A one-dimensional cluster ABC with contact forces

The real line holds one particle A of mass 2, one particle B of mass 3 and one particle C of mass 1. H = Σpᵢ²/2mᵢ + Σgᵢⱼδ(xᵢ − xⱼ) over three pairs (ħ = 1), where g(AB) = −4, g(AC) = −1 and g(BC) = −4. Is ABC stable, and where is the bottom E of its spectrum?

Decimal bounds, including those on the margin of stability, are rounded outwards (lower ones down, upper ones up). Percentages come from the printed bounds.

A pair of reduced mass μ has the cusp exp(−κ|x|), with κ = −μg: κ(AB) = 4 × 6/5 = 24/5, κ(AC) = 1 × 2/3 = 2/3 and κ(BC) = 4 × 3/4 = 3. So AB is bound at −½ × 24/5 × 4 = −48/5, AC is bound at −½ × 2/3 × 1 = −1/3 and BC is bound at −½ × 3 × 4 = −6.

Hall–Post: the internal kinetic energy is the sum of the pairs' relative ones with weights (mᵢ + mⱼ)/6, and each weight divides that pair's energy. That gives E ≥ −(48/5)/(5/6) − (1/3)/(1/2) − 6/(2/3) = −1589/75 ≥ −21.1867.

Barta: E is at least the least Hψ/ψ of any positive ψ. The product ψ of the three cusps cancels every δ, and decays in each gap at the rate a = Σκ of the pairs spanning it. With vᵢ = −∂ᵢ ln ψ/mᵢ, the three orderings up to reflection have
ordering | a | v | Hψ/ψ = −Σ½mv² | probability
ABC | 82/15, 11/3 | −41/15, 3/5, 11/3 | −1681/225 − 27/50 − 121/18 = −221/15 | 117/254
ACB | 82/15, 39/5 | −41/15, −7/3, 13/5 | −1681/225 − 49/18 − 507/50 = −61/3 | 55/254
BAC | 39/5, 11/3 | −13/5, 31/15, 11/3 | −507/50 − 961/225 − 121/18 = −317/15 | 41/127
The least value, in BAC, proves E ≥ −317/15 ≥ −21.1334. The probabilities go as 1/Πa, and averaging gives E ≤ −34313/1905 ≤ −18.0120.

The v need not be a gradient. Squaring ∂ᵢ + mᵢvᵢ proves E ≥ −max Σ½mv² whenever the separation speeds of two neighbours, before and after their exchange, add up to at least −2g: 8 for AB, 2 for AC and 8 for BC. The optimum rounds to this, with v reversed and negated in mirror images.
ordering | v | Σ½mv²
ABC | −3.03, 0.67, 4.07 | 18.1367
ACB | −2.61, −2.14, 2.46 | 18.1793
BAC | −2.4, 1.9, 3.43 | 18.13245
In ABC, for instance, AB has 3.7 + 4.3 = 8 with BAC and BC has 3.4 + 4.6 = 8 with ACB. Hence E ≥ −18.1793.

For an upper bound, let the rate in a gap depend freely on the two groups that it separates: a = 5.7 for A–BC, 7.6 for B–AC and 3.8 for C–AB.
ordering | probability, rounded to sum to 1 | v | Σ½mv² | contacts Σga
ABC | 0.4445 | −2.85, 19/30, 3.8 | 15.94 | −22.8 − 15.2 = −38
ACB | 0.2222 | −2.85, −1.9, 38/15 | 19.55 | −5.7 − 30.4 = −36.1
BAC | 0.3333 | −38/15, 1.9, 3.8 | 20.46 | −30.4 − 3.8 = −34.2
The unrounded entries give E ≤ −18.0605, and sums of 3, 8 and 24 such functions give −18.0743, −18.0911 and −18.0932 (0.61 s).

Against E ≤ −18.0932, relative gaps are 17% for Hall–Post, 17% for Barta and 0.29% for the unrounded v, whose bound is −18.1450 (9 ms). Uncertified, the optimum's multipliers (and the trial state) give probability 0.418 (0.435) to ABC, 0.351 (0.341) to BAC and 0.231 (0.224) to ACB, while ⟨δ⟩ is 5.07 (5.05) for AB, 2.41 (2.48) for AC and 3.40 (3.37) for BC.

Thresholds are −48/5 for C + AB, −6 for A + BC and −1/3 for B + AC. So ABC is stable, by at least 8.4932 and at most 8.5450, against C + AB.